Which operators carry a lower bound: 6 electrons in 6 orbitals of methoxyamine with its C–O bond stretched to 3.00 Å

Methoxyamine (CH₅NO, SMILES CON), with its C–O bond stretched from 1.41 to 3.00 Å. Bond lengths in Å: O–N 1.43; C–H4 1.09. We keep 6 electrons in 6 localized RHF/def2-SVP orbitals, and freeze the other 20. Filled in the mean field: 1 = σ(O–N), 2 = σ(C–H4), 3 = σ(C–O). Empty: 4 = σ*(C–O), 5 = σ*(O–N), 6 = σ*(C–H4).

Let a_p and b_p remove an up and a down electron from orbital p, and E_pq = a_p†a_q + b_p†b_q. Then H = Σ h_pq E_pq + ½ Σ (pq|rs) (E_pq E_rs − δ_qr E_ps) is defined by these rounded integrals, with h_pq = h_qp and (pq|rs) = (qp|rs) = (rs|pq). Any others are set to zero. That can drop small repulsion integrals, apart from their mean field, which we add to h. With that and the rounding, this H is only a model of the active space. Energies are in millihartree.
h11 = −2776, h22 = −2225, h33 = −2204, h44 = −1968, h55 = −1874, h66 = −1332, h13 = −25, h14 = 8, h15 = −284, h23 = −22, h24 = −31, h26 = −97, h34 = 223, h35 = −17, h36 = 8, h45 = 22, h46 = −90, h56 = −1
(11|11) = 770, (11|22) = 146, (11|33) = 451, (11|44) = 317, (11|55) = 707, (11|66) = 146, (22|22) = 708, (22|33) = 252, (22|44) = 386, (22|55) = 145, (22|66) = 636, (33|33) = 490, (33|44) = 395, (33|55) = 441, (33|66) = 246, (44|44) = 451, (44|55) = 316, (44|66) = 376, (55|55) = 705, (55|66) = 145, (66|66) = 627
(13|13) = 25, (14|14) = 9, (15|15) = 207, (23|23) = 11, (24|24) = 27, (26|26) = 152, (34|34) = 178, (35|35) = 18, (36|36) = 9, (45|45) = 11, (46|46) = 21
(11|15) = 35, (11|23) = 7, (11|24) = 6, (11|26) = 11, (11|34) = −176, (11|35) = 8, (11|36) = −17, (11|46) = 16, (22|15) = 14, (22|23) = −11, (22|24) = −7, (22|26) = 8, (22|34) = 127, (22|36) = 26, (22|46) = −7, (33|13) = 9, (33|14) = −4, (33|15) = 120, (33|23) = 11, (33|24) = 12, (33|26) = 35, (33|34) = −123, (33|35) = 4, (33|36) = −12, (33|45) = −4, (33|46) = 14, (44|13) = 6, (44|15) = 58, (44|23) = 10, (44|24) = 9, (44|26) = 84, (44|34) = 30, (55|15) = 18, (55|23) = 7, (55|24) = 6, (55|26) = 11, (55|34) = −173, (55|35) = 7, (55|36) = −17, (55|46) = 17, (66|15) = 13, (66|23) = −11, (66|24) = −5, (66|26) = −13, (66|34) = 122, (66|36) = 24, (66|46) = −9
(13|14) = −13, (13|15) = 4, (13|35) = 18, (13|45) = −15, (14|35) = −12, (14|45) = 8, (15|34) = −75, (15|36) = −6, (15|46) = 4, (23|24) = 16, (23|26) = 13, (23|36) = 4, (23|46) = 11, (24|26) = 5, (24|36) = 9, (24|46) = 20, (26|34) = 39, (26|36) = −8, (34|36) = 14, (34|46) = −11, (35|45) = −12, (36|46) = 10

E₀ is the lowest energy of this finite-basis H for 6 electrons with total spin 0. ⟨H⟩ is linear in the moments γ_pq = ⟨E_pq⟩ and Γ(pq|rs) = ⟨E_pq E_rs⟩ − δ_qr γ_ps, the spin-free one- and two-electron reduced density matrices (RDMs). As H is real, we can take the state to be real, with γ_pq = γ_qp and Γ(pq|rs) = Γ(rs|pq) = Γ(qp|sr). Minimizing ⟨H⟩ over all values of the moments that meet a chosen set of necessary conditions is a semidefinite program, and gives a lower bound (the variational 2-RDM method, or bootstrap).

Our operators are the excitations E_pq, the triplet excitations M_pq = √6 b_p†a_q, the singlet pairs S_pq = b_q a_p + b_p a_q, the triplet pairs T_pq = √6 a_q a_p, the hole pairs S† and T†, and c_p = √2 a_p and c†. The square roots only clear fractions. Averaging a state over all directions of its spin leaves γ and Γ unchanged, so we always do so, for trial states too. Then γ and Γ determine the averages of our operators' products. Normal ordering gives
⟨M_pq†M_rs⟩ = 3δ_pr γ_qs − Γ(qp|rs) − 2Γ(qs|rp)
⟨S_pq†S_rs⟩ = Γ(pr|qs) + Γ(ps|qr)
⟨T_pq†T_rs⟩ = Γ(pr|qs) − Γ(ps|qr)
For holes, add 2δ_pq w_rs + 2δ_rs w_pq − δ_ps w_rq − δ_rq w_ps to each Γ(pq|rs), where w = δ − γ.

The N-representability conditions that we impose are:
- Sum rules, two for the number of electrons and one for the total spin: R = Σ γ_pp − 6, R_pq = Σ_r Γ(pq|rr) − 5γ_pq and V_pq = Σ_r Γ(pr|rq) + γ_pq are zero.
- Box bounds: 0 ≤ γ_pp ≤ 2, 0 ≤ Γ(pp|qq) ≤ 4, and any other γ is within ±1 and Γ within ±2.
- ⟨A†A⟩ ≥ 0 for each single operator A above.
- The square O†O has ⟨O†O⟩ ≥ 0 for every real combination O of the operators in a chosen basis, so that their moment matrix ⟨A†B⟩ is positive semidefinite. It has a block for each type of operator, and the constant 1 counts as type E. Complete blocks give the P (S, T), Q (S†, T†) and G (E, M) conditions.

This H is small enough to diagonalize, so we do that first. To make a trial state, we take the main kets of the exact lowest state, and optimize and round their amplitudes. This trial state, which we don't normalize, gives an upper bound. In its kets, pq creates the singlet pair a_p†b_q† + a_q†b_p†, and pp creates a_p†b_p†.
ψ = 200|11 22 33⟩ − 91|11 22 44⟩ + 37|11 22 34⟩ − 23|22 33 55⟩ − 18|11 33 66⟩ + 11|22 44 55⟩ − 9|11 22 46⟩ + 8|11 44 66⟩ − 6|13 22 45⟩ + 4|11 23 46⟩ + 4|11 26 44⟩ + 4|15 22 33⟩ − 4|15 22 44⟩ − 4|22 34 55⟩ + 3|11 22 36⟩ + 3|11 22 45⟩ − 3|11 26 33⟩ − 3|11 34 66⟩ + 3|15 22 34⟩ − 2|11 26 34⟩ − 2|11 33 44⟩ + 2|33 55 66⟩ + |13 45 66⟩ + |22 46 55⟩
Its energy is U ≈ −9250.778, and its correlation energy, counted from its first ket, is 133. The orbitals hold 1.97, 1.98, 1.61, 0.39, 0.03 and 0.02 electrons. By the gap we mean U minus the lower bound, and by a gain or loss a rise or fall of the lower bound. We also use E₀ to judge our progress and decide when to stop.

We start with all 157 operators in the basis. The bound is then −9257.49, and the gap is 6.71. Adding the T1 and T2 conditions as well, ⟨O†O + OO†⟩ ≥ 0 for every cubic O, would leave 1.006. The question is which of our operators the bound needs, if we let the gap grow to a limit of about 40. Choices are made before rounding, and ties or very near ties are broken arbitrarily. Gains, losses and computed bounds follow from the rounded gaps, so a very small gain or loss shows as zero. Moments, matrix entries, weights and other diagnostics are each rounded from unrounded values, so they can disagree in the last digits, or show as zero when small. Numbers are computed in floating point unless they are called proved. Proved bounds are rounded outwards, and the windows between them come from the printed numbers, as do percentages. By the minimizer we mean the optimal moments, taken near their analytic centre if they aren't unique.

Leaving aside the smallest blocks:
block | operators | gap without it | gap with no other block
E | 37 | 595 | 82.0
M | 36 | 12.32 | 2763
S | 21 | 8.78 | 4744
S† | 21 | 10.80 | 4686
T | 15 | 7.15 | 9206
T† | 15 | 6.79 | 9059

The dual solution is a certificate: it writes ⟨H⟩ as the bound plus nonnegative terms, such as weighted squares. A term's slack is its value in ψ, so the slacks add up to the gap and show where the bound, or ψ, falls short. In a tight certificate, an operator's square can therefore have a large weight only if the operator nearly annihilates ψ. A certificate's split into squares isn't unique, so squares that we quote in different places can come from different splits.

These are some of the certificate's main squares:
weight | operator | slack
657 | E11 + E55 + 0.55 E33 − 2.99 + … | 0.8
453 | E15 + 0.15 E33 + 0.13 E51 − 0.28 + … | 0.5
372 | E26 + 0.1 E62 − 0.08 E36 + 0.07 + … | 0.3
115 | M15 + 0.23 M55 − 0.13 M51 + 0.07 M11 + … | 0.3
89 | M26 − 0.37 M44 − 0.32 M33 − 0.3 M55 + … | 0.4
65 | E44 + 0.96 E33 + 0.48 E23 − 1.95 + … | 0.4
50 | M55 + 0.73 M11 + 0.71 M44 + 0.23 M33 + … | 0.3
44 | S33† − 0.7 S34† + 0.34 S44† + 0.23 S15† + … | 0.1
18 | S44 + 0.52 S66 + 0.39 S33 + 0.39 S34 + … | 0.1
The sum E11 + E55 counts the electrons in σ(O–N) and σ*(O–N) together, and that number fluctuates much less than its parts: its variance is 0.00034 in ψ, against 0.057 for E11 alone.
To see why E15 and E51 go together, note that E15|22 33 55⟩ = E51|11 22 33⟩. These kets have amplitudes −23 and 200 in ψ, so they cancel in E15 + 0.12 E51. Its square averages to 0.0082 in ψ, against 0.034 for E15 alone.
Note that E26|11 33 66⟩ = E62|11 22 33⟩. These kets have amplitudes −18 and 200 in ψ, so they cancel in E26 + 0.09 E62. Its square averages to 0.0045 in ψ, against 0.020 for E26 alone.

Losses from leaving out sum rules instead: the R_pp → 0.00; the other R_pq → 0.00; the spin rules → 0.21; all but R → 0.32.

We first remove the whole of blocks T†, c and c†, which leaves a gap of 6.79. We then try removing each operator in turn, and drop E12, E16, E21, E22, E25, E52, E56, M12, M13, M21, M22, M25, M41, M52, M54, M56, M61, M65, S12, S14, S16, S25, S35, S56, S12†, S14†, S16†, S23†, S25†, S56†, T12, T13, T16, T23, T25, T35, T45 and T56, which add little. That leaves a gap of 6.99. From here we remove one operator at a time. Removing an operator is like adding an infinite ε to its diagonal entry in the moment matrix. As ε grows, the bound falls at the rate Z, the operator's diagonal entry in the certificate's Gram matrix. But Z shrinks as other operators take over, at first over the range r = −Z/(dZ/dε). So Zr is a rough guide to the loss. It is usually too low, and far too low if the others can't take over fully. One extra solve gives Z and r for every operator, from the interior-point solver's Hessian on the central path at a barrier weight of gap/200. The first time, we try every removal by solving again. After that we try the four with the least Zr, five at random, and those that lost least when last tried. We take the one that loses least, and the tables show it with a random sample of the others that we tried.

Next we remove these, with the gap after each: T36 → 7.00; T14 → 7.01; M24 → 7.01; M53 → 7.02; T46 → 7.03; S24† → 7.05; S26† → 7.06; E65 → 7.08; M31 → 7.10; E53 → 7.12; T15 → 7.14; M16 → 7.17; E61 → 7.17; S13 → 7.20; S15 → 7.25; M63 → 7.29; M42 → 7.33; M23 → 7.38; S45 → 7.47; M46 → 7.55; M32 → 7.68.

With 71 operators left, the gap is 7.68. We try 10 removals, and show 6.
operator | Z | r | Zr | loss
E31 | 2.8 | 0.21 | 0.59 | 0.99
E41 | 0.095 | 0.91 | 0.086 | 0.14
M36 | 2.3 | 0.027 | 0.062 | 0.13
M45 | 1.1 | 0.046 | 0.051 | 0.15
S36 | 4.1 | 0.018 | 0.074 | 0.15
T34 | 3.0 | 0.026 | 0.078 | 0.11
We remove T34, which takes a triplet pair from σ(C–O) and σ*(C–O).
The new minimizer has Γ(23|64) = −0.007 (−0.001 in ψ; coefficient 22 in ⟨H⟩, counting every term with this moment) and Γ(24|63) = 0.0030 (0.0002 in ψ; coefficient 18 in ⟨H⟩). For A = T26, B = T34 and C = T24,
⟨A†A⟩ = Γ(22|66) − Γ(26|62) = 0.0115
⟨A†B⟩ = Γ(23|64) − Γ(24|63) = −0.0101, ⟨B†B⟩ = Γ(33|44) − Γ(34|43) = 0.011
⟨A†C⟩ = Γ(22|46) − Γ(24|62) = 0.111, ⟨B†C⟩ = Γ(23|44) − Γ(24|43) = −0.008, ⟨C†C⟩ = Γ(22|44) − Γ(24|42) = 1.08
So O = A + 0.6B − 0.1C has ⟨O†O⟩ = −0.0071, against 0.0040 in ψ.

Next we remove these, with the gap after each: M66 → 7.89; E41 → 8.03; M45 → 8.15; M36 → 8.25; S36 → 8.41; S23 → 8.56.

With 64 operators left, the gap is 8.56. We try 11 removals, and show 7.
operator | Z | r | Zr | loss
E63 | 0.53 | 1.4 | 0.74 | 2.23
M14 | 1.8 | 0.047 | 0.085 | 0.33
M35 | 0.82 | 0.11 | 0.090 | 0.25
M55 | 52 | 0.088 | 4.6 | 2.81
S24 | 0.52 | 0.23 | 0.12 | 0.22
S35† | 0.76 | 0.23 | 0.17 | 0.26
S55† | 0.45 | 0.42 | 0.19 | 0.67
We remove S24, which takes a singlet pair from σ(C–H4) and σ*(C–O).
The new minimizer has Γ(24|44) = 0.04 (0.00 in ψ; coefficient 18 in ⟨H⟩) and Γ(44|46) = 0.040 (0.031 in ψ; coefficient 0 in ⟨H⟩). For A = S44, B = S46, C = S33 and D = S24,
⟨A†A⟩ = 2Γ(44|44) = 0.650
⟨A†B⟩ = 2Γ(44|46) = 0.080, ⟨B†B⟩ = Γ(44|66) + Γ(46|64) = 0.02
⟨A†C⟩ = 2Γ(34|34) = −1.417, ⟨B†C⟩ = 2Γ(34|36) = −0.157, ⟨C†C⟩ = 2Γ(33|33) = 3.13
⟨A†D⟩ = 2Γ(24|44) = 0.088, ⟨B†D⟩ = Γ(24|46) + Γ(26|44) = −0.041, ⟨C†D⟩ = 2Γ(23|43) = 0.02, ⟨D†D⟩ = Γ(22|44) + Γ(24|42) = 0.35
So O = A − 0.5B + 0.4C − 0.3D has ⟨O†O⟩ = −0.033, against 0.033 in ψ.

Next we remove these, with the gap after each: M35 → 9.02; M14 → 9.31; E14 → 9.47; S36† → 9.77; S11 → 10.08; S26 → 10.50.

With 57 operators left, the gap is 10.50. We try 11 removals, and show 5.
operator | Z | r | Zr | loss
E13 | 18 | 0.033 | 0.59 | 6.50
M64 | 0.37 | 0.62 | 0.23 | 0.38
S46 | 10 | 0.046 | 0.46 | 1.07
S11† | 24 | 0.0082 | 0.20 | 72.4
S46† | 0.28 | 1.1 | 0.31 | 0.45
We remove M64, which moves an electron from σ*(C–O) to σ*(C–H4) and flips its spin.
The new minimizer has Γ(13|31) = −1.567 (−1.580 in ψ; coefficient 25 in ⟨H⟩) and Γ(11|46) = 0.12 (0.07 in ψ; coefficient 32 in ⟨H⟩). For A = M11, B = M33, C = M44 and D = M64,
⟨A†A⟩ = 3γ11 − 3Γ(11|11) = 0.0183
⟨A†B⟩ = −Γ(11|33) − 2Γ(13|31) = −0.0257, ⟨B†B⟩ = 3γ33 − 3Γ(33|33) = 0.175
⟨A†C⟩ = −Γ(11|44) − 2Γ(14|41) = 0.0045, ⟨B†C⟩ = −Γ(33|44) − 2Γ(34|43) = −0.135, ⟨C†C⟩ = 3γ44 − 3Γ(44|44) = 0.161
⟨A†D⟩ = −Γ(11|46) − 2Γ(14|61) = −0.102, ⟨B†D⟩ = −Γ(33|46) − 2Γ(34|63) = 0.009, ⟨C†D⟩ = −3Γ(44|46) = −0.104, ⟨D†D⟩ = 3γ44 − 2Γ(44|66) − Γ(46|64) = 1.13
So O = A + 0.5B + 0.4C + 0.12D has ⟨O†O⟩ = −0.0054, against 0.023 in ψ.

With 56 operators left, the gap is 10.88. We try 13 removals, and show 7.
operator | Z | r | Zr | loss
E35 | 8.6 | 0.047 | 0.40 | 5.57
E42 | 0.57 | 1.1 | 0.63 | 1.10
E66 | 3.1 | 0.064 | 0.20 | 123.0
M34 | 3.7 | 0.043 | 0.16 | 0.40
S13† | 36 | 0.030 | 1.1 | 18.64
S15† | 34 | 0.0064 | 0.22 | 80.9
S46† | 0.21 | 1.2 | 0.25 | 0.34
We remove S46†, which puts a singlet pair into σ*(C–O) and σ*(C–H4).
The new minimizer has Γ(35|35) = −0.08 (0.00 in ψ; coefficient 18 in ⟨H⟩) and Γ(34|36) = −0.094 (−0.069 in ψ; coefficient 28 in ⟨H⟩). For A = S33†, B = S44†, C = S46† and D = S55†,
⟨A†A⟩ = 4 − 4γ33 + 2Γ(33|33) = 0.6557
⟨A†B⟩ = 2Γ(34|34) = −1.4138, ⟨B†B⟩ = 4 − 4γ44 + 2Γ(44|44) = 3.127
⟨A†C⟩ = 2Γ(34|36) = −0.188, ⟨B†C⟩ = −2γ46 + 2Γ(44|46) = −0.007, ⟨C†C⟩ = 2 − γ44 − γ66 + Γ(44|66) + Γ(46|64) = 1.60
⟨A†D⟩ = 2Γ(35|35) = −0.17, ⟨B†D⟩ = 2Γ(45|45) = 0.05, ⟨C†D⟩ = 2Γ(45|65) = −0.01, ⟨D†D⟩ = 4 − 4γ55 + 2Γ(55|55) = 3.91
So O = A + 0.45B + 0.1C + 0.04D has ⟨O†O⟩ = −0.011, against 0.010 in ψ.

Next we remove M34, which leaves a gap of 11.58.

With 54 operators left, the gap is 11.58. We try 12 removals, and show 5.
operator | Z | r | Zr | loss
E26 | 392 | 0.24 | 94 | 138.5
S22 | 0.29 | 1.2 | 0.35 | 0.53
S11† | 24 | 0.0069 | 0.17 | 72.2
S15† | 27 | 0.0058 | 0.16 | 81.0
S35† | 0.88 | 0.29 | 0.26 | 1.20
We remove S22, which takes a singlet pair from σ(C–H4).
The new minimizer has Γ(56|56) = −0.024 (0.000 in ψ; coefficient 0 in ⟨H⟩), Γ(22|22) = 1.97, Γ(25|25) = 0.01, Γ(26|26) = −0.20, Γ(55|55) = 0.035 and Γ(66|66) = 0.018. For O = S66 + 0.5 S55 + 0.1 S22,
⟨O†O⟩ = 2Γ(66|66) + 0.5Γ(55|55) + 0.02Γ(22|22) + 2Γ(56|56) + 0.4Γ(26|26) + 0.2Γ(25|25) = 0.036 + 0.018 + 0.039 − 0.048 − 0.080 + 0.002 = −0.033, against 0.014 in ψ.

Next we remove these, with the gap after each: S45† → 12.74; S46 → 13.42; S66† → 14.25; S35† → 15.20.

With 49 operators left, the gap is 15.20. We try 10 removals, and show 7.
operator | Z | r | Zr | loss
E43 | 30 | 1.6 | 48 | 169.2
M11 | 38 | 0.040 | 1.5 | 1.63
M15 | 116 | 0.12 | 14 | 55.1
M62 | 1.2 | 4.6 | 5.5 | 9.85
S11† | 11 | 0.013 | 0.14 | 72.1
S15† | 31 | 0.0053 | 0.16 | 80.9
S55† | 0.47 | 0.73 | 0.34 | 1.17
We remove S55†, which puts a singlet pair into σ*(O–N). That makes S33 matter more: its loss rises from 2.01 to 37.3.
The new minimizer has Γ(14|14) = −0.10 (0.00 in ψ; coefficient 9 in ⟨H⟩) and Γ(35|35) = −0.17 (0.00 in ψ; coefficient 18 in ⟨H⟩). For A = S11†, B = S33†, C = S44† and D = S55†,
⟨A†A⟩ = 4 − 4γ11 + 2Γ(11|11) = 0.074
⟨A†B⟩ = 2Γ(13|13) = 0.095, ⟨B†B⟩ = 4 − 4γ33 + 2Γ(33|33) = 0.646
⟨A†C⟩ = 2Γ(14|14) = −0.207, ⟨B†C⟩ = 2Γ(34|34) = −1.399, ⟨C†C⟩ = 4 − 4γ44 + 2Γ(44|44) = 3.11
⟨A†D⟩ = 2Γ(15|15) = −0.50, ⟨B†D⟩ = 2Γ(35|35) = −0.35, ⟨C†D⟩ = 2Γ(45|45) = 0.13, ⟨D†D⟩ = 4 − 4γ55 + 2Γ(55|55) = 3.89
So O = A + B + 0.5C + 0.2D has ⟨O†O⟩ = −0.077, against 0.051 in ψ.

Next we remove S66, which leaves a gap of 17.79.

With 47 operators left, the gap is 17.79. We try 14 removals, and show 6.
operator | Z | r | Zr | loss
E34 | 99 | 0.49 | 49 | 324
E36 | 43 | 0.11 | 4.7 | 84.6
E42 | 0.91 | 1.2 | 1.1 | 2.45
M11 | 30 | 0.046 | 1.4 | 1.49
M51 | 2.4 | 3.1 | 7.4 | 15.8
S11† | 4.0 | 0.078 | 0.31 | 71.8
We remove M11, which flips the spin in σ(O–N).
The new minimizer has Γ(13|31) = −1.553 (−1.580 in ψ; coefficient 25 in ⟨H⟩) and γ11 = 1.958 (1.968 in ψ). For A = M11, B = M55, C = M33 and D = M44,
⟨A†A⟩ = 3γ11 − 3Γ(11|11) = 0
⟨A†B⟩ = −Γ(11|55) − 2Γ(15|51) = −0.019, ⟨B†B⟩ = 3γ55 − 3Γ(55|55) = 0.017
⟨A†C⟩ = −Γ(11|33) − 2Γ(13|31) = −0.026, ⟨B†C⟩ = −Γ(33|55) − 2Γ(35|53) = −0.018, ⟨C†C⟩ = 3γ33 − 3Γ(33|33) = 0.25
⟨A†D⟩ = −Γ(11|44) − 2Γ(14|41) = −0.014, ⟨B†D⟩ = −Γ(44|55) − 2Γ(45|54) = −0.018, ⟨C†D⟩ = −Γ(33|44) − 2Γ(34|43) = −0.12, ⟨D†D⟩ = 3γ44 − 3Γ(44|44) = 0.17
So O = A + 0.7B + 0.3C + 0.3D has ⟨O†O⟩ = −0.041, against 0.0081 in ψ.

Next we remove these, with the gap after each: M55 → 20.99; S22† → 23.01.

With 44 operators left, the gap is 23.01. We try 13 removals, and show 7.
operator | Z | r | Zr | loss
1 | 6241 | 0.027 | 169 | 1302
M33 | 1.6 | 0.48 | 0.77 | 3.52
S33 | 4.3 | 1.1 | 4.7 | 37.8
S34 | 29 | 0.10 | 2.9 | 4.03
S15† | 19 | 0.020 | 0.38 | 81.7
S34† | 21 | 0.12 | 2.5 | 119.3
T24 | 2.2 | 2.0 | 4.4 | 4.50
We remove M33, which flips the spin in σ(C–O).
The new minimizer has Γ(13|35) = −0.206 (−0.05 in ψ; coefficient 36 in ⟨H⟩), γ33 = 1.57, γ55 = 0.04, Γ(11|55) = 0.01, Γ(15|33) = 0.07, Γ(15|51) = 0.01 and Γ(33|33) = 1.49. For O = M15 − 0.8 M33,
⟨O†O⟩ = [3γ55 − 2Γ(11|55) − Γ(15|51)] + 0.64[3γ33 − 3Γ(33|33)] + 1.6[2Γ(13|35) + Γ(15|33)] = 0.09 + 0.15 − 0.55 = −0.31, against 0.15 in ψ.

With 43 operators left, the gap is 26.53. We try 12 removals, and show 6.
operator | Z | r | Zr | loss
1 | 6181 | 0.031 | 192 | 1335
E13 | 13 | 0.059 | 0.77 | 7.7
E15 | 390 | 0.22 | 86 | 259.9
M26 | 79 | 0.37 | 29 | 13.1
S34 | 31 | 0.10 | 3.1 | 2.87
S33† | 19 | 0.28 | 5.3 | 7.2
We remove S34, which takes a singlet pair from σ(C–O) and σ*(C–O).
The new minimizer has Γ(35|45) = 0.07 (0.00 in ψ; coefficient −24 in ⟨H⟩), Γ(45|45) = 0.08 (0.00 in ψ; coefficient 11 in ⟨H⟩), Γ(33|44) = 0.09, Γ(34|43) = 0.02, Γ(34|44) = −0.16, Γ(44|44) = 0.34 and Γ(55|55) = 0.05. For O = S34 − 0.8 S55 + 0.5 S44,
⟨O†O⟩ = [Γ(33|44) + Γ(34|43)] + 1.28Γ(55|55) + 0.5Γ(44|44) − 3.2Γ(35|45) + 2Γ(34|44) − 1.6Γ(45|45) = 0.11 + 0.06 + 0.17 − 0.22 − 0.32 − 0.13 = −0.33, against 0.042 in ψ.

With 42 operators left, the gap is 29.40. We try 12 removals, and show 6.
operator | Z | r | Zr | loss
E11 | 621 | 0.29 | 180 | 1737
E15 | 386 | 0.18 | 69 | 258.5
M44 | 1.1 | 0.38 | 0.42 | 32.5
S44 | 7.4 | 0.20 | 1.5 | 3.7
S11† | 3.9 | 0.17 | 0.66 | 72.9
S33† | 22 | 0.66 | 15 | 13.3
We remove S44, which takes a singlet pair from σ*(C–O).

With 41 operators left, the gap is 33.1. We try 14 removals, and show 7.
operator | Z | r | Zr | loss
E32 | 2.6 | 1.9 | 4.9 | 28.9
E46 | 46 | 0.19 | 8.7 | 98.2
E64 | 7.5 | 0.62 | 4.7 | 51.9
M44 | 0.92 | 0.58 | 0.53 | 32.4
S11† | 4.2 | 0.15 | 0.63 | 72.9
T24 | 2.1 | 1.8 | 3.8 | 4.0
T26 | 69 | 0.10 | 6.9 | 4.0
We remove T24, which takes a triplet pair from σ(C–H4) and σ*(C–O).

Next we remove T26, which leaves a gap of 37.1.

Every removal that we try now would take the gap past our limit, so we stop. A check of all the removals shows that the cheapest, of E13, would raise it to 42.4. We end with these 39 operators, for which the bound is −9287.9 and the gap is 37.1:
Block E: all but E12, E14, E16, E21, E22, E25, E41, E52, E53, E56, E61 and E65
Block M: M15, M26, M43, M44, M51, M62
Block S: S33, S55
Block S†: S11†, S13†, S15†, S33†, S34†, S44†

Losses don't add. Two operators that can stand in for each other lose more together than the sum, and two that need each other lose less. We try a random 40 of the 495 pairs that share an orbital or a block. These are the three that lose most relative to the sum, the two that lose least, and three more at random:
A | B | without A | without B | without both
1 | E11 | 1408 | 1826 | 2097
E11 | E55 | 1826 | 1994 | 2389
E26 | E43 | 167.9 | 244.8 | 562
E33 | E43 | 1443 | 244.8 | 1811
E33 | E62 | 1443 | 13.0 | 1513
E36 | E64 | 90.6 | 70.9 | 235.6
E46 | E54 | 135.5 | 73.9 | 206.9
E63 | E64 | 22.8 | 70.9 | 142.1

The sum-of-squares certificate for the conditions that we chose, rounded to rational numbers and verified in exact arithmetic, proves E₀ ≥ −9288.0. These are some of its main squares:
weight | operator | slack
659 | E55 + 0.98 E11 + 0.64 E33 − 3.11 + … | 4.0
435 | E15 + 0.21 E33 − 0.15 E34 − 0.49 + … | 1.7
301 | E26 + 0.21 E44 + 0.13 E62 − 0.16 + … | 2.3
105 | M15 − 0.13 M51 + 0.06 M43 − 0.04 M44 | 0.5
79 | E44 + 0.67 E33 + 0.57 E34 − 1.26 + … | 1.6
28 | S33† − 0.94 S34† + 0.37 S44† + 0.33 S15† + … | 1.2
The sum E11 + E55 counts the electrons in σ(O–N) and σ*(O–N) together, and that number fluctuates much less than its parts: its variance is 0.00034 in ψ, against 0.057 for E55 alone.

With the trial state, we have proved −9288.0 ≤ E₀ ≤ −9250.7, a window of 37.3, or 28% of ψ's correlation energy. Our earlier diagonalization gave E₀ ≈ −9251.7, so the lower bound is off by 36.3 and the upper by 1.0.